Raising a lower bound a few operators at a time: 9 electrons in 6 orbitals of the radical cation of glyoxylic acid

C₂H₂O₃⁺, the radical cation of glyoxylic acid (SMILES O=CC(=O)O, with its heavy atoms numbered from the left). Bond lengths in Å: O1–C2 1.15; C3–O4 1.17. We keep 9 electrons in 6 localized ROHF/6-31G orbitals of the doublet, and freeze the other 28. Filled in the mean field: 1 = sp(O1), 2 = sp(O4), 3 = π(O1–C2), 4 = π(C3–O4). Half filled: 5 = p(O1). Empty: 6 = π*(O1–C2).

Let a_p and b_p remove an up and a down electron from orbital p, and E_pq = a_p†a_q + b_p†b_q. Then H = Σ h_pq E_pq + ½ Σ (pq|rs) (E_pq E_rs − δ_qr E_ps) is defined by these rounded integrals, with h_pq = h_qp and (pq|rs) = (qp|rs) = (rs|pq). Any others are set to zero. That can drop small repulsion integrals, apart from their mean field, which we add to h. With that and the rounding, this H is only a model of the active space. Energies are in millihartree.
h11 = −4541, h22 = −4089, h33 = −4054, h44 = −3748, h55 = −3868, h66 = −3164, h12 = 1, h13 = 7, h14 = −11, h15 = 26, h16 = 7, h24 = 22, h25 = 15, h34 = 28, h36 = −508, h45 = 69, h46 = −30, h56 = −21
(11|11) = 914, (11|22) = 154, (11|33) = 646, (11|44) = 185, (11|55) = 605, (11|66) = 464, (22|22) = 889, (22|33) = 171, (22|44) = 667, (22|55) = 221, (22|66) = 192, (33|33) = 646, (33|44) = 203, (33|55) = 534, (33|66) = 524, (44|44) = 669, (44|55) = 255, (44|66) = 226, (55|55) = 550, (55|66) = 439, (66|66) = 574
(13|13) = 78, (15|15) = 82, (16|16) = 41, (24|24) = 91, (25|25) = 9, (35|35) = 22, (36|36) = 148, (45|45) = 43, (46|46) = 4, (56|56) = 12
(11|24) = −7, (11|25) = −10, (11|34) = −8, (11|36) = 203, (11|45) = −91, (11|46) = −13, (11|56) = −5, (22|13) = −4, (22|14) = 4, (22|15) = −6, (22|16) = −4, (22|24) = −5, (22|25) = 16, (22|34) = −7, (22|36) = −17, (22|45) = 117, (22|46) = 34, (22|56) = 12, (33|24) = −9, (33|25) = −10, (33|34) = −4, (33|36) = 122, (33|45) = −72, (33|46) = −16, (33|56) = −4, (44|14) = 4, (44|15) = −7, (44|24) = 7, (44|25) = 9, (44|34) = −6, (44|36) = −16, (44|45) = 98, (44|46) = 31, (44|56) = 11, (55|24) = −6, (55|25) = −9, (55|34) = −4, (55|36) = 104, (55|45) = −67, (55|46) = −9, (66|24) = −10, (66|25) = −9, (66|36) = −27, (66|45) = −45, (66|46) = −18
(13|16) = 54, (14|15) = −16, (24|25) = 27, (24|26) = 7, (25|45) = 5, (34|35) = −4, (34|36) = −7, (35|56) = 12, (36|45) = −27, (45|46) = 10

E₀ is the lowest energy of this finite-basis H for 9 electrons with total spin 1/2. ⟨H⟩ is linear in the moments γ_pq = ⟨E_pq⟩ and Γ(pq|rs) = ⟨E_pq E_rs⟩ − δ_qr γ_ps, the spin-free one- and two-electron reduced density matrices (RDMs). As H is real, we can take the state to be real, with γ_pq = γ_qp and Γ(pq|rs) = Γ(rs|pq) = Γ(qp|sr). Minimizing ⟨H⟩ over all values of the moments that meet a chosen set of necessary conditions is a semidefinite program, and gives a lower bound (the variational 2-RDM method, or bootstrap).

Our operators are the excitations E_pq, the triplet excitations M_pq = √6 b_p†a_q, the singlet pairs S_pq = b_q a_p + b_p a_q, the triplet pairs T_pq = √6 a_q a_p, the hole pairs S† and T†, and c_p = √2 a_p and c†. The square roots only clear fractions. Averaging a state over all directions of its spin leaves γ and Γ unchanged, so we always do so, for trial states too. Then γ and Γ determine the averages of our operators' products. Normal ordering gives
⟨E_pq†E_rs⟩ = δ_pr γ_qs + Γ(qp|rs)
⟨M_pq†M_rs⟩ = 3δ_pr γ_qs − Γ(qp|rs) − 2Γ(qs|rp)
⟨S_pq†S_rs⟩ = Γ(pr|qs) + Γ(ps|qr)
For holes, add 2δ_pq w_rs + 2δ_rs w_pq − δ_ps w_rq − δ_rq w_ps to each Γ(pq|rs), where w = δ − γ.

The N-representability conditions that we impose are:
- Sum rules, two for the number of electrons and one for the total spin: Σ γ_pp = 9, Σ_r Γ(pq|rr) = 8γ_pq and Σ Γ(pq|qp) = −24.
- Box bounds: 0 ≤ γ_pp ≤ 2, 0 ≤ Γ(pp|qq) ≤ 4, and any other γ is within ±1 and Γ within ±2.
- ⟨A†A⟩ ≥ 0 for each single operator A above.
- The square O†O has ⟨O†O⟩ ≥ 0 for every real combination O of the operators in a chosen basis, so that their moment matrix ⟨A†B⟩ is positive semidefinite. It has a block for each type of operator, and the constant 1 counts as type E. Complete blocks give the P (S, T), Q (S†, T†) and G (E, M) conditions.

This H is small enough to diagonalize, so we do that first. To make a trial state, we take the main kets of the exact lowest state, and optimize and round their amplitudes. This trial state, which we don't normalize, gives an upper bound. In its kets, pq creates the singlet pair a_p†b_q† + a_q†b_p†, pp creates a_p†b_p†, and a lone p creates a_p†.
ψ = 100|11 22 33 44 5⟩ − 15|11 22 44 66 5⟩ + 4|11 22 44 56 3⟩ + 3|11 22 33 55 4⟩ − 3|11 22 36 55 4⟩ − 2|11 22 36 44 5⟩ − 2|22 33 44 66 5⟩ + |11 22 33 55 6⟩ − |11 22 55 66 4⟩
Its energy is U ≈ −22799.029, and its correlation energy, counted from its first ket, is 25. The orbitals hold 2.00, 2.00, 1.95, 2.00, 1.00 and 0.05 electrons. By the gap we mean U minus the lower bound, and by a gain or loss a rise or fall of the lower bound. We also solve with complete blocks beforehand, and use that bound and E₀ to judge our progress and decide when to stop.

We start with the operators that come nearest to annihilating ψ, those whose ⟨A†A⟩ in ψ is under 0.7 times its average over all states with this number and spin:
Block E: all but the constant, E11, E22, E33, E44, E51, E52, E53, E54, E61, E62, E63, E64 and E65
Block M: all but M51, M52, M53, M54, M55, M61, M62, M63, M64 and M65
Block S: S16, S26, S36, S46, S55, S56, S66
Block S†: all but S56† and S66†
Block T: T16, T26, T36, T46, T56
Block T†: all but T56†
Block c: c5, c6
Block c†: all but c5† and c6†
The bound is then −23356.

At each step we look for single operators or small groups that would rule out the current minimizer, and shortlist them, mainly by cheap estimates that use ψ. We try each candidate by solving again, and keep the one that raises the bound most per operator. Those that we show or work through are picked afterwards: the winner, and a sample that favours large gains and violations. Choices are made before rounding, and ties or very near ties are broken arbitrarily. Gains, losses and computed bounds follow from the rounded gaps, so a very small gain or loss shows as zero. Moments, matrix entries, weights and other diagnostics are each rounded from unrounded values, so they can disagree in the last digits, or show as zero when small. Numbers are computed in floating point unless they are called proved. Proved bounds are rounded outwards, and the windows between them come from the printed numbers, as do percentages. By the minimizer we mean the optimal moments, taken near their analytic centre if they aren't unique.

The dual solution is a certificate: it writes ⟨H⟩ as the bound plus nonnegative terms, such as weighted squares. A term's slack is its value in ψ, so the slacks add up to the gap and show where the bound, or ψ, falls short. In a tight certificate, an operator's square can therefore have a large weight only if the operator nearly annihilates ψ. A certificate's split into squares isn't unique, so squares that we quote in different places can come from different splits.

Step 1. The gap is 557. We try 24 candidates, and show 12.
Terms with most slack, taking at most one from each block: 148(2 + Γ(36|36)) has 253; 54(2 − Γ(36|45)) has 105; 41(2 + Γ(16|16)) has 80.
(a) The minimizer has Γ(36|45) = 2 (0.06 in ψ; coefficient −54 in ⟨H⟩, counting every term with this moment), γ33 = 2.00, γ55 = 1.00, Γ(36|63) = 0.00 and Γ(45|54) = −1.00. For O = E45 − 0.6 E63,
⟨O†O⟩ = [γ55 + Γ(45|54)] + 0.36[γ33 + Γ(36|63)] − 1.2Γ(36|45) = 0.00 + 0.72 − 2.40 = −1.68, against 0.64 in ψ.
Adding E63 would constrain Γ(36|36) and Γ(36|45), whose box-bound terms have slack 253 + 105 = 358. It gains 358.
(b) The minimizer has Γ(46|46) = −2 (0.00 in ψ; coefficient 4 in ⟨H⟩) and Γ(45|46) = −2 (−0.01 in ψ; coefficient 20 in ⟨H⟩). For A = M45, B = M46 and C = M64,
⟨A†A⟩ = 3γ55 − 2Γ(44|55) − Γ(45|54) = 0.00
⟨A†B⟩ = 3γ56 − 2Γ(44|56) − Γ(45|64) = 0.00, ⟨B†B⟩ = 3γ66 − 2Γ(44|66) − Γ(46|64) = 0.00
⟨A†C⟩ = −3Γ(45|46) = 6, ⟨B†C⟩ = −3Γ(46|46) = 6, ⟨C†C⟩ = 3γ44 − 2Γ(44|66) − Γ(46|64) = 6.00
So O = A + B − C has ⟨O†O⟩ = −18, against 5.8 in ψ.
Adding M64 would constrain Γ(36|45), Γ(45|46) and Γ(46|46), whose box-bound terms have slack 105 + 40 + 8 = 153. It gains 78.
(c) The minimizer has Γ(35|56) = −2 (−0.03 in ψ; coefficient 24 in ⟨H⟩), Γ(33|55) = 2.00, Γ(35|53) = −1.00, Γ(36|55) = −0.02, Γ(55|66) = 0.00 and Γ(56|65) = 0.00. For O = M35 − 0.5 M65,
⟨O†O⟩ = [3γ55 − 2Γ(33|55) − Γ(35|53)] + 0.25[3γ55 − 2Γ(55|66) − Γ(56|65)] + [Γ(35|56) + 2Γ(36|55)] = 0.00 + 0.75 − 2.04 = −1.29, against 0.64 in ψ.
Adding M65 would constrain Γ(35|56), whose box-bound term has slack 47. It gains 35.
Gains from other candidates: E53 → 46; E61 → 79; E64 → 46; M54 → 39; M61 → 81; S33 → 260; S35 → 46; S66† → 351; T56† → 40.
We keep E63, which moves an electron from π(O1–C2) to π*(O1–C2). To see why E36 and E63 go together, note that E36|11 22 44 66 5⟩ = E63|11 22 33 44 5⟩. These kets have amplitudes −15 and 100 in ψ, so they cancel in E36 + 0.15 E63. Its square averages to 0.010 in ψ, against 0.054 for E36 alone. The new certificate has E63 in the square of E36 − 0.36 E45 + 0.3 E63 − 0.25 E66 + …, with weight 250, and its cross terms with E63 supply all of the coefficient 148 of Γ(36|36) in ⟨H⟩.

Step 2. The gap is 199.0. We try 24 candidates, and show 10.
(a) The minimizer has Γ(36|36) = −0.51 (−0.29 in ψ; coefficient 148 in ⟨H⟩), Γ(33|66) = 0.07 (0.01 in ψ), γ33 = 1.92, γ66 = 0.08 and Γ(36|63) = 0.07. For O = M36 − 0.3 M63,
⟨O†O⟩ = [3γ66 − 2Γ(33|66) − Γ(36|63)] + 0.09[3γ33 − 2Γ(33|66) − Γ(36|63)] + 1.8Γ(36|36) = 0.03 + 0.50 − 0.92 = −0.39, against 0.14 in ψ.
Adding M63 gains 14.2.
(b) The minimizer has Γ(46|46) = −2 (0.00 in ψ; coefficient 4 in ⟨H⟩), γ44 = 1.95, Γ(44|44) = 1.90 and Γ(66|66) = 0.01. For O = S44† + 0.6 S66†,
⟨O†O⟩ = [4 − 4γ44 + 2Γ(44|44)] + 0.36[4 − 4γ66 + 2Γ(66|66)] + 2.4Γ(46|46) = 0.00 + 1.33 − 4.80 = −3.47, against 1.4 in ψ.
Adding S66† would constrain Γ(16|16) and Γ(46|46), whose box-bound terms have slack 80 + 8 = 88. It gains 102.0.
(c) The minimizer has Γ(45|46) = −2 (−0.01 in ψ; coefficient 20 in ⟨H⟩), Γ(44|55) = 2.00, Γ(44|66) = 0.10, Γ(45|54) = −1.00 and Γ(46|64) = −0.05. For O = M46 − 0.8 M54,
⟨O†O⟩ = [3γ66 − 2Γ(44|66) − Γ(46|64)] + 0.64[3γ44 − 2Γ(44|55) − Γ(45|54)] + 4.8Γ(45|46) = 0.09 + 1.82 − 9.60 = −7.69, against 1.9 in ψ.
Adding M54 would constrain Γ(45|46), whose box-bound term has slack 40. It gains 39.0.
Gains from other candidates: E61 → 78.6; E64 → 45.1; M61 → 80.5; M64 → 41.2; S11 → 74.8; S33 → 11.8; S56† → 84.5.
We keep S66†, which puts a singlet pair into π*(O1–C2). Note that S33†|11 22 44 66 5⟩ = S66†|11 22 33 44 5⟩. These kets have amplitudes −15 and 100 in ψ, so they cancel in S33† + 0.15 S66†. Its square averages to 0.00012 in ψ, against 0.088 for S33† alone. The new certificate has S66† in the square of S33† + 0.61 S11† + 0.22 S36† + 0.17 S66† + …, with weight 97, and its cross terms with S66† supply all of the coefficient 41 of Γ(16|16) in ⟨H⟩.

Step 3. The gap is 97.0. We try 24 candidates, and show 8.
Terms with most slack: 24(2 + Γ(35|56)) has 47; 20(2 + Γ(45|46)) has 40.
(a) The minimizer has Γ(35|56) = −2 (−0.03 in ψ; coefficient 24 in ⟨H⟩), γ55 = 1.05, Γ(33|55) = 1.98, Γ(35|53) = −0.99, Γ(36|55) = −0.10, Γ(55|66) = 0.11 and Γ(56|65) = −0.05. For O = M35 − 0.5 M65,
⟨O†O⟩ = [3γ55 − 2Γ(33|55) − Γ(35|53)] + 0.25[3γ55 − 2Γ(55|66) − Γ(56|65)] + [Γ(35|56) + 2Γ(36|55)] = 0.18 + 0.75 − 2.20 = −1.27, against 0.64 in ψ.
Adding M65 would constrain Γ(35|56), whose box-bound term has slack 47. It gains 31.3.
(b) The minimizer has Γ(45|46) = −2 (−0.01 in ψ; coefficient 20 in ⟨H⟩), γ44 = 1.95, γ66 = 0.06 and Γ(44|44) = 1.90. For O = S44† + 0.9 S56†,
⟨O†O⟩ = [4 − 4γ44 + 2Γ(44|44)] + 0.81[2 − γ55 − γ66 + Γ(55|66) + Γ(56|65)] + 3.6Γ(45|46) = 0.00 + 0.77 − 7.20 = −6.43, against 0.76 in ψ.
Adding S56† would constrain Γ(35|56) and Γ(45|46), whose box-bound terms have slack 47 + 40 = 87. It gains 86.1.
(c) The minimizer has Γ(44|55) = 2.00, Γ(44|66) = 0.08, Γ(45|54) = −1.00 and Γ(46|64) = −0.04. For O = M46 − 0.8 M54,
⟨O†O⟩ = [3γ66 − 2Γ(44|66) − Γ(46|64)] + 0.64[3γ44 − 2Γ(44|55) − Γ(45|54)] + 4.8Γ(45|46) = 0.06 + 1.82 − 9.60 = −7.72, against 1.9 in ψ.
Adding M54 would constrain Γ(45|46), whose box-bound term has slack 40. It gains 38.8.
Gains from other candidates: E53 → 46.4; E54 → 41.8; E64 → 38.1; M53 → 35.5; M55 → 43.2.
We keep S56†, which puts a singlet pair into p(O1) and π*(O1–C2).

If a square averages to −v at the minimizer, forcing it up to zero should raise the bound by about kv²/2, where k is its stiffness. A new operator often gains more than that, since it allows other squares too. One extra solve gives the stiffness of every square: 1/k = gᵀ(∇²Φ)⁻¹g, where g is the gradient of that average with respect to the independent moments, and Φ = −μ Σ log det is the interior-point solver's barrier, summed over the blocks and scalar inequalities, at the central path's point with μ = gap/200. These estimates can be a poor guide, so we leave them out at steps where box bounds account for much of the gap, and out of a step's table, or its set of worked examples, if that has an estimate far above the gap.

Step 4. The gap is 10.87. We try 26 candidates, and show 10.
Terms with most slack: the square of S35† + 0.19 S56† + 0.12 S46† − 0.1 S45† + … with weight 63 has 2.8; the square of E45 − 0.77 E36 − 0.24 E63 + 0.18 E24 + … with weight 125 has 2.7; the square of S36 − 0.68 S66 − 0.04 S55 + … with weight 58 has 1.1.
(a) The minimizer has Γ(36|45) = 0.212 (0.06 in ψ; coefficient −54 in ⟨H⟩), γ33 = 1.94, γ44 = 1.97, γ66 = 0.067, Γ(36|36) = −0.326, Γ(36|54) = −0.02, Γ(36|63) = 0.005 and Γ(45|54) = −0.99. For O = E36 − 0.2 E54 + 0.2 E63,
⟨O†O⟩ = [γ66 + Γ(36|63)] + 0.04[γ44 + Γ(45|54)] + 0.04[γ33 + Γ(36|63)] − 0.4Γ(36|45) + 0.4Γ(36|36) − 0.08Γ(36|54) = 0.072 + 0.039 + 0.078 − 0.085 − 0.130 + 0.002 = −0.024, against 0.032 in ψ.
Adding E54 would give the enlarged matrix the lowest eigenvalue −0.033, whose eigenvector's square has stiffness 2800, which suggests a gain of 1.5. It gains 2.93.
(b) The minimizer has Γ(36|44) = −0.05 (−0.13 in ψ; coefficient −32 in ⟨H⟩) and Γ(36|55) = −0.082 (−0.068 in ψ; coefficient 208 in ⟨H⟩). For A = E36, B = E55, C = E44 and D = E63,
⟨A†A⟩ = γ66 + Γ(36|63) = 0.072
⟨A†B⟩ = Γ(36|55) = −0.082, ⟨B†B⟩ = γ55 + Γ(55|55) = 1.086
⟨A†C⟩ = Γ(36|44) = −0.048, ⟨B†C⟩ = Γ(44|55) = 1.990, ⟨C†C⟩ = γ44 + Γ(44|44) = 3.90
⟨A†D⟩ = Γ(36|36) = −0.326, ⟨B†D⟩ = Γ(36|55) = −0.08, ⟨C†D⟩ = Γ(36|44) = −0.05, ⟨D†D⟩ = γ33 + Γ(36|63) = 1.94
So O = A + 0.7B − 0.3C + 0.2D has ⟨O†O⟩ = −0.036, against 0.010 in ψ.
Adding E44 would give eigenvalue −0.043 and stiffness 1800, so we expect 1.7. It gains 2.18.
Gains from other candidates: the constant → 2.09; E11 → 2.07; E53 → 1.60; M54, M55 and M63 → 3.78; M63 → 1.06; S33 → 1.97; S35 → 0.06; T56† → 1.49.
We keep E54, which moves an electron from π(C3–O4) to p(O1).

Step 5. The gap is 7.94. We try 25 candidates, and show 9.
Terms with most slack: the square of S35† + 0.24 S56† − 0.19 S46† − 0.09 S45† + … with weight 51 has 3.1; the square of E24 − 0.48 E56 + 0.28 E21 − 0.23 E25 + … with weight 154 has 1.3.
(a) The minimizer has Γ(66|66) = 0.024 (0.045 in ψ), Γ(36|36) = −0.34 (−0.29 in ψ; coefficient 148 in ⟨H⟩) and Γ(33|33) = 1.93. For O = S66 + 0.2 S33,
⟨O†O⟩ = 2Γ(66|66) + 0.08Γ(33|33) + 0.8Γ(36|36) = 0.048 + 0.154 − 0.272 = −0.070, against 0.011 in ψ.
Adding S33 would give eigenvalue −0.071 and stiffness 550, so we expect 1.4. It gains 2.01.
(b) The minimizer has Γ(35|56) = −0.20 (−0.03 in ψ; coefficient 24 in ⟨H⟩), Γ(36|36) = −0.336 (−0.29 in ψ; coefficient 148 in ⟨H⟩), Γ(33|66) = 0.023 (0.009 in ψ), γ33 = 1.93, γ55 = 1.01, γ66 = 0.064, Γ(36|55) = −0.06, Γ(36|63) = 0.011 and Γ(55|55) = 0.02. For O = M36 − 0.2 M63 − 0.1 M55,
⟨O†O⟩ = [3γ66 − 2Γ(33|66) − Γ(36|63)] + 0.04[3γ33 − 2Γ(33|66) − Γ(36|63)] + 0.01[3γ55 − 3Γ(55|55)] + 1.2Γ(36|36) + 0.16[2Γ(35|56) + Γ(36|55)] = 0.135 + 0.229 + 0.030 − 0.403 − 0.074 = −0.083, against 0.028 in ψ.
Adding M55 and M63 would give eigenvalue −0.10 and stiffness 950, so we expect 4.8. They gain 5.54, and separately they gain 0.27 and 1.64.
Gains from other candidates: the constant → 0.44; E11 → 0.43; E22 → 0.44; E53 → 2.10; M55 → 0.27; M63 → 1.64; T56† → 0.80.
We keep M55 and M63. Note that M36|11 22 44 66 5⟩ = −M63|11 22 33 44 5⟩. These kets have amplitudes −15 and 100 in ψ, so they cancel in M36 − 0.15 M63. Its square averages to 0.0049 in ψ, against 0.14 for M36 alone. The new certificate has M63 in the square of M36 + 0.24 M66 − 0.14 M24 − 0.13 M63 + …, with weight 85, and its cross terms with M63 supply 68 of the coefficient 148 of Γ(36|36) in ⟨H⟩.

Step 6. The gap is 2.398. We try 21 candidates, and show 10.
add | lowest eigenvector of the enlarged matrix | eigenvalue −v | eigenvector's square in ψ | k | kv²/2 | gain
1 | 0.6 E36 + 0.6 E55 − 0.2 E66 − 0.5 + … | −0.010 | 0.0033 | 4300 | 0.22 | 0.351
E22 | 0.7 E55 + 0.6 E36 − 0.3 E22 − 0.2 E66 + … | −0.013 | 0.0044 | 2700 | 0.23 | 0.351
E33 | 0.6 E55 + 0.6 E36 − 0.5 E66 − 0.3 E33 + … | −0.015 | 0.0030 | 2000 | 0.23 | 0.348
E44 | 0.6 E36 + 0.6 E55 − 0.3 E44 − 0.3 E66 + … | −0.014 | 0.0072 | 2100 | 0.21 | 0.364
E53 | 0.9 E43 − 0.3 E56 + 0.1 E46 − 0.1 E53 + … | −0.0085 | 0.0051 | 6200 | 0.22 | 0.345
M53 | 0.9 M43 − 0.2 M33 − 0.2 M56 − 0.08 M53 + … | −0.011 | 0.010 | 2100 | 0.13 | 0.293
M54 | 0.8 M36 + 0.4 M33 + 0.3 M66 + 0.03 M54 + … | −0.00085 | 0.0050 | 26000 | 0.009 | 0.035
S33 | 0.9 S66 + 0.3 S55 − 0.3 S36 + 0.1 S33 + … | −0.023 | 0.0027 | 780 | 0.21 | 0.182
S45 | 0.6 S55 − 0.6 S36 + 0.5 S66 + 0.1 S45 + … | −0.0061 | 0.017 | 880 | 0.016 | 0.036
T56† | T46† − 0.2 T35† + 0.1 T34† − 0.1 T56† + … | −0.019 | 0.011 | 1000 | 0.18 | 0.450
We keep T56†, which puts a triplet pair into p(O1) and π*(O1–C2).

Step 7. The gap is 1.948. We try 21 candidates, and show 9.
Slack in each block or other part of the certificate, leaving out any that rounds to zero: E 0.47, M 0.44, S 0.14, S† 0.51, T† 0.39.
Terms with most slack: the square of E36 − 0.21 E45 + 0.17 E24 + 0.16 E63 + … with weight 231 has 0.36; the square of S46† + 0.8 S35† − 0.6 S34† − 0.35 S45† + … with weight 31 has 0.32.
(a) The minimizer has Γ(55|66) = 0.078 (0.054 in ψ). For A = E55, B = E66, C = E33 and D = E36,
⟨A†A⟩ = γ55 + Γ(55|55) = 1.009
⟨A†B⟩ = Γ(55|66) = 0.0778, ⟨B†B⟩ = γ66 + Γ(66|66) = 0.094
⟨A†C⟩ = Γ(33|55) = 1.942, ⟨B†C⟩ = Γ(33|66) = 0.019, ⟨C†C⟩ = γ33 + Γ(33|33) = 3.892
⟨A†D⟩ = Γ(36|55) = −0.063, ⟨B†D⟩ = Γ(36|66) = 0.016, ⟨C†D⟩ = γ36 + Γ(33|36) = −0.107, ⟨D†D⟩ = γ66 + Γ(36|63) = 0.06
So O = A − 0.7B − 0.5C + 0.3D has ⟨O†O⟩ = −0.017, against 0.0092 in ψ.
Adding E33 would give eigenvalue −0.017 and stiffness 2100, so we expect 0.30. It gains 0.396.
(b) The minimizer has Γ(66|66) = 0.034 (0.045 in ψ), Γ(33|33) = 1.94 and Γ(36|36) = −0.288. For O = S66 + 0.15 S33,
⟨O†O⟩ = 2Γ(66|66) + 0.045Γ(33|33) + 0.6Γ(36|36) = 0.0680 + 0.0873 − 0.1728 = −0.0175, against 0.0017 in ψ.
Adding S33 would give eigenvalue −0.025 and stiffness 930, so we expect 0.29. It gains 0.277.
(c) The minimizer has Γ(11|66) = 0.118 (0.102 in ψ). For A = M16 and B = M61,
⟨A†A⟩ = 3γ66 − 2Γ(11|66) − Γ(16|61) = 0.0027
⟨A†B⟩ = −3Γ(16|16) = 0.157, ⟨B†B⟩ = 3γ11 − 2Γ(11|66) − Γ(16|61) = 5.82
So O = A − 0.03B has ⟨O†O⟩ = −0.0015, against 0.00061 in ψ.
Adding M61 would give eigenvalue −0.0019 and stiffness 42000, so we expect 0.076. It gains 0.154.
Gains from other candidates: the constant → 0.392; E11 → 0.363; E44 → 0.396; E53 → 0.016; S35 → 0.017; S45 → 0.009.
We keep E33, which counts the electrons in π(O1–C2). The sum E33 + E66 counts the electrons in π(O1–C2) and π*(O1–C2) together, and that number fluctuates much less than its parts: its variance is 0.0016 in ψ, against 0.092 for E33 alone. The new certificate has E33 in the square of E36 − 0.31 E45 + 0.24 E24 − 0.13 E66 − 0.05 E33 + …, with weight 227.

With 8 operators added, the bound is −22800.581 and the gap is 1.552. We stop here, because little is left to gain in this way.

To judge what completing one block would gain, we can add up kv²/2 over the negative eigenvectors that it would have at the last minimizer:
block | lowest eigenvalue | Σ kv²/2 | gain
E | −0.0010 | 0.030 | 0.130
M | −0.0022 | 0.11 | 0.246
S | −0.019 | 0.11 | 0.066
T | 0.0022 | 0 | 0.000
Completing every block, which gives all of P, Q and G, would leave a gap of 1.200. Adding the T1 and T2 conditions as well, ⟨O†O + OO†⟩ ≥ 0 for every cubic O, would leave 0.141.

To see which of the first 6 choices still matter, we take each out of the final basis in turn:
operators | gain when added | loss if removed now
E63 | 358 | 11.33
S66† | 102.0 | 89.1
S56† | 86.1 | 1.58
E54 | 2.93 | 2.13
M55, M63 | 5.54 | 4.75
T56† | 0.450 | 0.498

The sum-of-squares certificate for the conditions that we chose, rounded to rational numbers and verified in exact arithmetic, proves E₀ ≥ −22800.581. These are some of its main squares:
weight | operator | slack
268 | S44† + 0.27 S45† + 0.07 S46† − 0.06 S26† + … | 0.02
228 | E36 − 0.31 E45 + 0.24 E24 + 0.17 E55 + … | 0.24
199 | S11† + 0.18 S33† + 0.1 S55† + 0.08 S36† + … | 0.05
88 | M36 − 0.33 M33 − 0.29 M11 + 0.17 M66 + … | 0.24
33 | M13 − 0.74 M16 + 0.18 M31 + 0.17 M21 + … | 0.03
19 | M11 + 0.58 M33 − 0.33 M45 − 0.21 M46 + … | 0.07
Since S44† puts an electron into the nearly full π(C3–O4), it nearly annihilates ψ, and its square averages to only 0.0004 there.

With the trial state, we have proved −22800.581 ≤ E₀ ≤ −22799.028, a window of 1.553, or 6.2% of ψ's correlation energy. Our earlier diagonalization gave E₀ ≈ −22799.147, so the lower bound is off by 1.434 and the upper by 0.119.